Two-electron density-matrix bounds for N₂⁻, (11e, 8o)

The bond length is set to 1.19 Å. H is the Coulomb Hamiltonian of 11 electrons in the 8 natural orbitals of a ²B₂g CASSCF/cc-pVTZ solution, with 2 inner orbitals (1 ag, 1 b₁u) kept full. This finite model is defined by its integrals in double precision, and its lower bounds say nothing about the continuum.

Orbitals (D2h labels; main atomic weights):
1 (ag): mainly s (σ); N 2s 97%
2 (b₁u): mixed σ; N 2s 65%, N 2p 35%
3 (ag): σ; N 2p 95%
4 (b₃u), 5 (b₂u): π; N 2p 99%
6 (b₂g): π*; N 2p 96%
7 (b₃g): π*; N 2p 100%
8 (b₁u): σ*; N 2p 65%, N 2s 33%

The determinant Φ with occupations |22222100⟩ and unpaired spins up lies at −108.8615 hartree. E is H's lowest doublet eigenvalue, in millihartree (mEh) from there, and −E will be called the correlation energy. How closely does each positivity condition bound E, and what does it forbid?

Energy bounds are rounded outwards (lower ones down, upper ones up). The gaps and percentages that follow come from the printed numbers, and are rounded down where marked ≥.

⟨H⟩ is linear in the one- and two-electron density matrices (the moments), so its minimum under conditions that every state obeys is a lower bound, here certified in interval arithmetic. The minimizing moments are called the optimum. With annihilators a, occupations n = a†a and their total N, ⟨B†B⟩ ≥ 0 for any linear combination B of monomials aa (D), a†a† (Q) or a†a (G). For aaa (T1) or a†aa (T2), the three-electron terms cancel in ⟨B†B + BB†⟩ ≥ 0. With S_z = S = 1/2, the sum rules are ⟨X(N↑ − 6)⟩ = ⟨X(N↓ − 5)⟩ = ⟨XS₊⟩ = 0 for X = 1 or a†a. They fix 15 ↑↑, 30 ↑↓ and 10 ↓↓ electron pairs, and 1, 6 and 3 hole pairs. The 480 distinct moments fill blocks of these sizes.
operators | Ag | B₁g | B₂g | B₃g | Au | B₁u | B₂u | B₃u
D, Q, ΔS_z = 0 | 12 | 4 | 8 | 8 | 4 | 12 | 8 | 8
D, Q, ΔS_z = ±1 | 2 | 2 | 4 | 4 | 2 | 6 | 4 | 4
G, ΔS_z = 0 | 24 | 8 | 16 | 16 | 8 | 24 | 16 | 16
G, ΔS_z = ±1 | 12 | 4 | 8 | 8 | 4 | 12 | 8 | 8
T1, ΔS_z = ±1/2 | 32 | 24 | 28 | 28 | 24 | 32 | 28 | 28
T1, ΔS_z = ±3/2 | 6 | 8 | 7 | 7 | 8 | 6 | 7 | 7
T2, ΔS_z = ±1/2 | 112 | 72 | 92 | 92 | 72 | 112 | 92 | 92
T2, ΔS_z = ±3/2 | 32 | 24 | 28 | 28 | 24 | 32 | 28 | 28

H couples Φ by V = 172 mEh to a function with occupations |22220120⟩ that lies Δ = 834 above it, so those two alone reach about Δ/2 − √(V² + Δ²/4) = −34. Full CI (126 ²B₂g functions) gives a state Ψ with the leading weights |22222100⟩ 0.941, |22220120⟩ 0.020, |22211210⟩ 0.016, |22121111⟩ 0.0086, |22112201⟩ 0.0043, |22022102⟩ 0.0032 and occupations 1.998, 1.994, 1.979, 1.977, 1.933, 1.022, 0.074, 0.024. Ψ proves E ≤ −104.236 and is numerically exact, so a lower bound's gap to that is its own slack. Among cheaper upper bounds, CISD (33 functions) gives −99.3, CISDT (75 functions) gives −100.0 and CISDTQ (118 functions) gives −104.214, with excitations counted by orbital occupations.

In the ladder, Pauli caps each spin orbital at one electron. An eigenvalue is the least value of a condition's mean square over B with coefficients of norm 1, and the last column has those below −10⁻⁵ of the next two conditions, at each optimum.
conditions | E ≥ | gap | gap over −E | seconds | eigenvalues
D | −9967 | 9862.764 | 9462% | 0.1 | Q −3.9, G −21
D+Pauli | −7631 | 7526.764 | 7221% | 0.1 | Q −1.0, G −7.1
DQ | −461 | 356.764 | 342% | 0.2 | G −0.76, T1 −0.22
DG | −138.0 | 33.764 | 32% | 0.3 | Q −0.076, T1 −0.063
DQG | −110.71 | 6.474 | 6.2% | 0.3 | T1 −0.0025, T2 −0.0048
DQG+T1 | −109.39 | 5.154 | 4.9% | 0.6 | T2 −0.0029
DQG+T2 | −104.607 | 0.371 | 0.36% | 3.0 | –
DQG+T1+T2 | −104.607 | 0.371 | 0.36% | 2.5 | –

D alone lets orbital 1 [mainly s (σ)] hold 4.78 electrons, and Pauli closes 24% of the D gap.

The D+Pauli optimum violates Q, for example on orbitals 2 [mixed σ] and 5 [π]. For B = a†₂↑a†₅↑, B†B = (1−n₂↑)(1−n₅↑) = 1 − n₂↑ − n₅↑ + n₂↑n₅↑ has the rounded mean 0.000 in Ψ, but −0.997 in that optimum. In all, Q closes 95% of the D+Pauli gap. Imposing this inequality alone gives E ≥ −7587, or 0.6% of the gain from Q. All of Q on these 2 orbitals gives E ≥ −7476, or 2.2% of that gain.

The DQ optimum violates G, for example on orbitals 4, 5 [π] and 6, 7 [π*]. Take B₁ = a†₆↓a₄↓, B₂ = a†₇↑a₅↑ and B₃ = a†₅↓a₇↓.
rounded mean of | Ψ | DQ
B₁†B₁ = n₄↓(1−n₆↓) = n₄↓ − n₄↓n₆↓ | 0.977 | 0.892
B₂†B₂ = n₅↑(1−n₇↑) = n₅↑ − n₅↑n₇↑ | 0.960 | 0.880
B₃†B₃ = (1−n₅↓)n₇↓ = n₇↓ − n₅↓n₇↓ | 0.031 | 0.102
B₁†B₂ = a†₄↓a₆↓a†₇↑a₅↑ = −a†₄↓a†₇↑a₆↓a₅↑ | 0.014 | 0.000
B₁†B₃ = a†₄↓a₆↓a†₅↓a₇↓ = a†₄↓a†₅↓a₇↓a₆↓ | −0.073 | −0.299
B₂†B₃ = a†₅↑a₇↑a†₅↓a₇↓ = a†₅↑a†₅↓a₇↓a₇↑ | −0.139 | −0.303
For B = B₁ + B₂ + 3B₃, the last column gives ⟨B†B⟩ = 0.892 + 0.880 + 9×0.102 + 2×0.000 − 6×0.299 − 6×0.303 = −0.922, against 0.972 in Ψ. In all, G closes 98% of the DQ gap. Imposing this 3×3 block alone gives E ≥ −445, or 4.6% of the gain from G. All of G on these 4 orbitals gives E ≥ −384, or 22% of that gain.

The DG optimum violates Q, for example on orbitals 5 [π] and 7 [π*]. For B = a†₅↑a†₇↑, B†B = (1−n₅↑)(1−n₇↑) = 1 − n₅↑ − n₇↑ + n₅↑n₇↑ has the mean 0.001 in Ψ, but −0.025 in that optimum. In all, Q closes 81% of the DG gap. Imposing this inequality alone gives E ≥ −136.4, or 5.9% of the gain from Q. All of Q on these 2 orbitals gives E ≥ −134.7, or 12% of that gain.

The DQG optimum violates T1, for example on orbitals 3 [σ], 4 [π] and 8 [σ*]. For B = a₈↑a₄↓a₃↑ (braces are anticommutators), {B†, B} = n₃↑n₄↓n₈↑ + (1−n₃↑)(1−n₄↓)(1−n₈↑) = 1 − n₃↑ − n₄↓ − n₈↑ + n₃↑n₄↓ + n₃↑n₈↑ + n₄↓n₈↑ has the mean 0.0016 in Ψ, but −0.0006 in that optimum. In all, T1 closes 20% of the DQG gap. Imposing this inequality alone gains next to nothing. All of T1 on these 3 orbitals gains next to nothing.

The DQG optimum violates T2, for example on orbitals 3 [σ], 6 [π*] and 8 [σ*]. For B = a†₆↓a₈↑a₃↑, {B†, B} = n₃↑(1−n₆↓)n₈↑ + (1−n₃↑)n₆↓(1−n₈↑) = n₆↓ − n₃↑n₆↓ + n₃↑n₈↑ − n₆↓n₈↑ has the mean 0.0012 in Ψ, but −0.0017 in that optimum. In all, T2 closes 94% of the DQG gap. Imposing this inequality alone gives E ≥ −110.68, or 0.5% of the gain from T2. All of T2 on these 3 orbitals gives E ≥ −110.68, or 0.5% of that gain.

The DQG+T1 optimum violates T2, for example on orbitals 2 [mixed σ], 6 [π*] and 8 [σ*]. Take B₁ = a†₈↓a₆↑a₂↑ and B₂ = a†₂↓a₆↑a₂↑.
rounded mean of | Ψ | DQG+T1
{B₁†, B₁} = n₂↑n₆↑(1−n₈↓) + (1−n₂↑)(1−n₆↑)n₈↓ = n₈↓ + n₂↑n₆↑ − n₂↑n₈↓ − n₆↑n₈↓ | 0.98583 | 0.98328
{B₂†, B₂} = n₂↑(1−n₂↓)n₆↑ + (1−n₂↑)n₂↓(1−n₆↑) | 0.00023 | −0.00005
{B₁†, B₂} = −[n₂↑n₆↑ − (1−n₂↑)(1−n₆↑)]a†₂↓a₈↓ = (1 − n₂↑ − n₆↑)a†₂↓a₈↓ | −0.00903 | −0.01527
The last column's −0.00005 for B₂ is already impossible, and the cross term makes it worse. For B = B₁ + 39B₂, ⟨B†B + BB†⟩ = 0.98328 − 1521×0.00005 − 78×0.01527 = −0.28383, against 0.63132 in Ψ. In all, T2 closes 93% of the DQG+T1 gap. Imposing this 2×2 block alone gives E ≥ −109.37, or 0.4% of the gain from T2. All of T2 on these 3 orbitals gives E ≥ −109.27, or 2.5% of that gain.

The optima's moments, here and above, are uncertified. In this selection, n with no arrow counts both spins, and S is an orbital's spin.
rounded mean of | Ψ | DQG+T1+T2 | DQG+T1 | DQG | DQ
n₁ | 1.998 | 1.997 | 1.996 | 1.996 | 1.995
n₂ | 1.994 | 1.994 | 1.993 | 1.993 | 1.985
n₃ | 1.979 | 1.978 | 1.977 | 1.976 | 1.802
n₄ | 1.977 | 1.977 | 1.973 | 1.973 | 1.896
n₅ | 1.933 | 1.933 | 1.927 | 1.925 | 1.798
n₆ | 1.022 | 1.022 | 1.024 | 1.025 | 1.096
n₇ | 0.074 | 0.075 | 0.084 | 0.087 | 0.225
n₈ | 0.024 | 0.024 | 0.025 | 0.025 | 0.202
a†₇↑a†₇↓a₅↓a₅↑ | −0.139 | −0.138 | −0.145 | −0.149 | −0.303
a†₈↑a†₈↓a₃↓a₃↑ | −0.059 | −0.060 | −0.065 | −0.068 | −0.294
a†₇↑a†₇↓a₂↓a₂↑ | −0.049 | −0.049 | −0.051 | −0.051 | −0.075
S₅·S₇ | −0.017 | −0.017 | −0.018 | −0.017 | 0.000
S₃·S₈ | −0.010 | −0.009 | −0.010 | −0.009 | 0.000

So −104.607 ≤ E ≤ −104.236. CISD provably holds at least 99.3/110.71 ≥ 89.6% of the correlation energy by DQG, and 99.3/104.607 ≥ 94.9% by DQG+T1+T2.